A band-filling lower bound for the attractive Hubbard model on the triangular lattice at n = 7/5

Spin-½ electrons move on an infinite two-dimensional lattice. The bond vectors, in the lattice basis, are (1,0), (0,1), (1,1). Each site has six bonds.

  H = −Σ_bonds t T_ij + Σ_sites U d_i,

with T_ij = Σ_σ (c†_iσ c_jσ + h.c.), n_i = n_i↑ + n_i↓ and d_i = n_i↑ n_i↓. Here t = 1 and U = −4. There are n = 7/5 electrons per site, and e is the ground-state energy per site. How well does Pauli's principle for the Hubbard operators bound e?

Bounds are rounded outwards (lower ones down, upper ones up). Gaps and percentages come from the printed numbers.

All sites are equivalent, so a ground state averaged over lattice symmetries and spin rotations has ⟨n_iσ⟩ = 7/10. Split c_σ into ξ_σ = c_σ(1 − n_−σ) and η_σ = c_σ n_−σ. Their mean anticommutators are 3/10 and 7/10, with no cross term. On a site Σ_σ η†η = 2d and ξ†η = 0, so for any μ and λ, H − μN is a quadratic form in (ξ, η). Each level ε of the hopping matrix gives it the block [[ε − μ, ε − λ], [ε − λ, ε − μ − 2]]. Since 0 ≤ A†A ≤ {A, A†} for any sum A of these operators, the matching block of occupations lies between 0 and diag(3/10, 7/10). Its least energy f is the sum of the negative eigenvalues of that diagonal matrix times the form's block. They solve E² − τE + D = 0, with τ the product's trace and D its determinant. With both spins,
  e ≥ 1.4μ + 2 avg f(ε),
where avg is the mean over the levels.

The band is ε = −2 cos k₁ − 2 cos k₂ − 2 cos(k₁ + k₂). Let w sum the products of t over the walks of j steps from the origin to each site. By j:
    1: 1 on (−1,−1), (−1,0), (0,−1), (0,1), (1,0), (1,1). Σw² = 6.
    2: 6 on (0,0); 2 on (−2,−1), (−1,−2), (−1,−1), (−1,0), (−1,1), (0,−1), (0,1), (1,−1), (1,0), (1,1), (1,2), (2,1); 1 on (−2,−2), (−2,0), (0,−2), (0,2), (2,0), (2,2). Σw² = 90.
    3: 15 on 6 sites; 12 on (0,0); 6 on 12 sites; 3 on 12 sites; 1 on 6 sites. Σw² = 2040.
    4: 90 on (0,0); 60 on 6 sites; 48 on 6 sites; 34 on 6 sites; 16 on 12 sites; 12 on 6 sites; 6 on 6 sites; 4 on 12 sites; 1 on 6 sites. Σw² = 54810.
    5: 360 on (0,0); 340 on 6 sites; 220 on 6 sites; 200 on 6 sites; 120 on 12 sites; 75 on 6 sites; 40 on 6 sites; 35 on 12 sites; 20 on 6 sites; 10 on 12 sites; 5 on 12 sites; 1 on 6 sites. Σw² = 1588356.
    6: 2040 on (0,0); 1680 on 6 sites; 1320 on 6 sites; 1095 on 6 sites; 690 on 12 sites; 530 on 6 sites; 330 on 6 sites; 270 on 12 sites; 156 on 6 sites; 90 on 12 sites; 66 on 12 sites; 30 on 6 sites; 20 on 6 sites; 15 on 12 sites; 6 on 12 sites; 1 on 6 sites. Σw² = 47977776.
The moment M_j = avg ε^j is (−1)^j w at the start, and M_2j = Σw². These and longer walks give M_1 = 0, M_2 = 6, M_3 = −12, M_4 = 90, M_5 = −360, M_6 = 2040, M_7 = −10080 and M_8 = 54810.

A site's |t| add up to 6, so x = ε/6 lies in [−1, 1], and any polynomial p(x) ≤ f there gives a bound. It suffices that p ≤ 0, p ≤ τ and p² − τp + D ≥ 0, which exact root isolation confirms. The mean of x^j is M_j/6^j.
  μ = −0.1, λ = 0.7: τ = ε − 1.3, D = −0.084ε − 0.1428, p = −3.13x² + 4.181x − 1.566, and −0.14 + 2(−1.566 − 3.13 × 1/6) gives e ≥ −4.3154.
  μ = 0.5, λ = 1.4: τ = ε − 1.9, D = −0.042ε − 0.1491, p = −2.617x⁴ − 4.031x³ − 1.817x² + 5.7x − 1.977, and 0.7 + 2(−1.977 − 1.817 × 1/6 − 4.031 × (−1/18) − 2.617 × 5/72) gives e ≥ −3.7753.
  μ = 0.6, λ = 1.5: τ = ε − 2, D = −0.042ε − 0.1449, p = −1.279x⁶ − 4.176x⁵ − 5.142x⁴ − 3.041x³ − 1.039x² + 5.687x − 2.071, and 0.84 + 2(−2.071 − 1.039 × 1/6 − 3.041 × (−1/18) − 5.142 × 5/72 − 4.176 × (−5/108) − 1.279 × 85/1944) gives e ≥ −3.7498.
For the last, with each entry rounded from its exact value:
ε | τ | D | roots | f | p
−6 | −8.000 | 0.107 | −7.987, −0.013 | −8.000 | −8.001
−4.5 | −6.500 | 0.044 | −6.493, −0.007 | −6.500 | −6.501
−3 | −5.000 | −0.019 | −5.004, 0.004 | −5.004 | −5.005
−1.5 | −3.500 | −0.082 | −3.523, 0.023 | −3.523 | −3.526
0 | −2.000 | −0.145 | −2.070, 0.070 | −2.070 | −2.071
1.5 | −0.500 | −0.208 | −0.770, 0.270 | −0.770 | −0.786
3 | 1.000 | −0.271 | −0.222, 1.222 | −0.222 | −0.339
4.5 | 2.500 | −0.334 | −0.127, 2.627 | −0.127 | −2.519
6 | 4.000 | −0.397 | −0.097, 4.097 | −0.097 | −11.061

Upper bounds come from trial states. Uncorrelated sites, filled at random so as to minimize just the on-site terms, have energy −2.8. A BCS state (on-site pair amplitudes up to 0.33) gives e ≤ −3.5559. Separate strips holding 5/6 of the bonds, in matrix-product states of bond dimension 50, give e ≤ −3.4639. A gap is the distance from a lower bound to −3.5559, relative to the energy −2.8 + 3.5559 = 0.7559 gained over the uncorrelated sites.

Higher degrees use longer walks:
highest degree allowed | μ | λ | lower bound | gap | seconds
2 | −0.1 | 0.7 | −4.3154 | 100% | 0.2
4 | 0.5 | 1.4 | −3.7753 | 29% | 0.2
6 | 0.6 | 1.5 | −3.7498 | 26% | 0.1
8 | 0.57 | 1.46 | −3.7430 | 25% | 0.2
12 | 0.5 | 1.39 | −3.7309 | 23% | 0.2
16 | 0.49 | 1.39 | −3.7291 | 23% | 0.7
24 | 0.49 | 1.38 | −3.7286 | 23% | 1

Bounding the two parts of H separately gives −1.4280 for the free band (at degree 24) and −2.8 for the on-site term, or −4.2280 together, a gap of 89%. The table's last row closes 74% of that. With λ = μ, so that no multiple of ξ†η = 0 is added to H − μ Σ c†c, degree 24 gives −3.9176 in place of −3.7286.

Anderson's bound instead spreads one cell of H − μN over equivalent terms of an operator h on the sites 00 01 02 11 12 22, numbered from 1, and takes its lowest level over all particle numbers. Sites are named by position, so 10 is the site at (1,0). The best weights, at μ = −0.1, round to
  h = −1.4(T_12 + T_14 + T_23 + T_35 + T_46 + T_56)/6 − 1.6(T_24 + T_25 + T_45)/3 + 0.09(d_1 + d_3 + d_6)/3 − 4.09(d_2 + d_4 + d_5)/3 − 0.47(n_1 + n_3 + n_6)/3 + 0.57(n_2 + n_4 + n_5)/3.
With 0, 1, 2, … electrons the lowest levels are about 0.00, −1.11, −2.64, −2.90, −3.23, −3.46, −3.778, −3.797, −3.812, −3.791, −3.813, −3.772, −3.800. The proved minimum gives e ≥ −3.8127 − 0.1 × 1.4 = −3.9527. A separate certificate, not shown, has less rounded coefficients, and its own minimum over all particle numbers gives −3.9518.
Below, U varies, and new upper bounds are from mean-field states.
U | separate parts | degree 24 | cluster | upper bound
−1 | −2.1280 | −1.9491 | −2.3092 | −1.9008
−2 | −2.8280 | −2.5179 | −2.8373 | −2.4152
−4 | −4.2280 | −3.7286 | −3.9518 | −3.5559
−8 | −7.0280 | −6.2870 | −6.4058 | −6.0878
−16 | −12.6280 | −11.6348 | −11.6912 | −11.4793
The cluster never beats the degree-24 bound here.

Result: −3.7286 ≤ e ≤ −3.5559, a gap of 23%. The lower bound comes from band filling at degree 24, by a separate certificate that is not shown.